Freezing one spin at a time: a lower bound for a ring of 16 sites in the Hubbard model

The 16 sites have one orbital each, and the 16 bonds are 1–2–…–16 and 1–16. The Hamiltonian is H = −t Σ hᵢⱼ + U Σ nᵢ↑nᵢ↓, where hᵢⱼ = Σσ (c†ᵢσ cⱼσ + h.c.) hops along a bond. Here t = 1 and U = 3, so energies are in units of t.

We bound E₀, the lowest energy of this finite lattice model with 14 electrons, from below using only 16×16 matrices.

Bounds are rounded outwards (lower ones down, upper ones up), unless marked “about”. Gaps and percentages come from the printed numbers.

The one-electron levels are ±2, ±1.848 (twice), ±1.414 (twice), ±0.765 (twice) and 0 (twice), so 14 free electrons close a shell below a gap of 0.765. Minimizing the one-body part and the interaction separately gives about −20.11. From above, the best determinant found, which breaks spin symmetry with |n↑ − n↓| up to 0.54, gives −11.132 and a matrix-product state of bond dimension 200 gives E₀ ≤ −13.124, a correlation energy of 1.992.

Every multiplet has a state with seven electrons of each spin. Write H = H↑ + H↓, where H↑ has the up spins' one-body terms and half of the interaction. The down electrons don't move in H↑ (a Falicov–Kimball model), so its minimum is found by freezing them on seven sites, raising those by 1.5, and filling the lowest seven levels. H↓ has the same minimum. There are 11,440 patterns, in 375 symmetry classes, and all were bounded in interval arithmetic in 0.02 s. These are the lowest eight and the highest two. A bond is cut if just one of its ends holds a frozen electron.

frozen on | equivalent patterns | bonds cut | moving electrons there | energy ≥
{1, 3, 5, 7, 10, 12, 14} | 16 | 14 | 1.45 | −6.8290
{1, 3, 5, 6, 8, 10, 12} | 32 | 12 | 1.43 | −6.8194
{1, 3, 4, 6, 8, 11, 13} | 32 | 12 | 1.41 | −6.8160
{1, 3, 5, 7, 9, 12, 14} | 16 | 14 | 1.44 | −6.8139
{1, 3, 5, 6, 8, 10, 13} | 32 | 12 | 1.42 | −6.8120
{1, 3, 4, 6, 8, 10, 13} | 32 | 12 | 1.42 | −6.8096
{1, 3, 4, 6, 8, 9, 11} | 16 | 10 | 1.37 | −6.8090
{1, 2, 4, 6, 9, 11, 13} | 32 | 12 | 1.42 | −6.8064
{1, 2, 3, 4, 7, 8, 9} | 32 | 4 | 1.94 | −6.2950
{1, 2, 3, 4, 5, 6, 7} | 16 | 2 | 2.01 | −6.2488

With {1, 3, 5, 7, 10, 12, 14} frozen, the filled levels are −1.524, −1.461, −1.244, −1, −0.851, −0.428 and −0.322, and the next is 0.469. No pattern cuts more than its 14 bonds. Before rounding, the filled levels add up to the table's first energy, so E₀ ≥ 2×(−6.8290) = −13.6580. That closes 92% of the distance from −20.11 to the upper bound and leaves 27% of the correlation energy. A term Σ wᵢ(nᵢ↑ − nᵢ↓) can be moved from one half to the other, but all sites are equivalent and the bound is concave in w, so that gains nothing. For other U and electron numbers N the same steps give:

U | N | a lowest pattern at w = 0 | bonds cut | E₀ ≥ | E₀ ≤ (determinant)
−4 | 14 | {1, 3, 5, 7, 10, 12, 14} | 14 | −38.027 | −34.748
0.5 | 14 | {1, 3, 5, 7, 10, 12, 14} | 14 | −18.670 | −18.578
2 | 14 | {1, 3, 5, 7, 10, 12, 14} | 14 | −15.298 | −13.984
4 | 14 | {1, 3, 4, 6, 8, 9, 11} | 10 | −12.415 | −9.158
8 | 14 | {1, 3, 4, 6, 7, 9, 13} | 10 | −9.718 | −5.848
16 | 14 | {1, 2, 4, 5, 7, 8, 10} | 8 | −7.943 | −4.463
3 | 8 | {1, 2, 3, 4} | 2 | −13.094 | −11.523
3 | 10 | {1, 2, 5, 8, 9} | 6 | −14.307 | −12.400
3 | 12 | {1, 3, 6, 9, 11, 14} | 12 | −14.376 | −12.206
3 | 16 | {1, 3, 5, 7, 9, 11, 13, 15} | 16 | −12.439 | −9.521
3 | 18 | {1, 2, 4, 6, 8, 9, 11, 13, 15} | 14 | −7.658 | −5.132
3 | 20 | {1, 2, 4, 5, 7, 9, 10, 12, 13, 15} | 12 | −2.376 | −0.206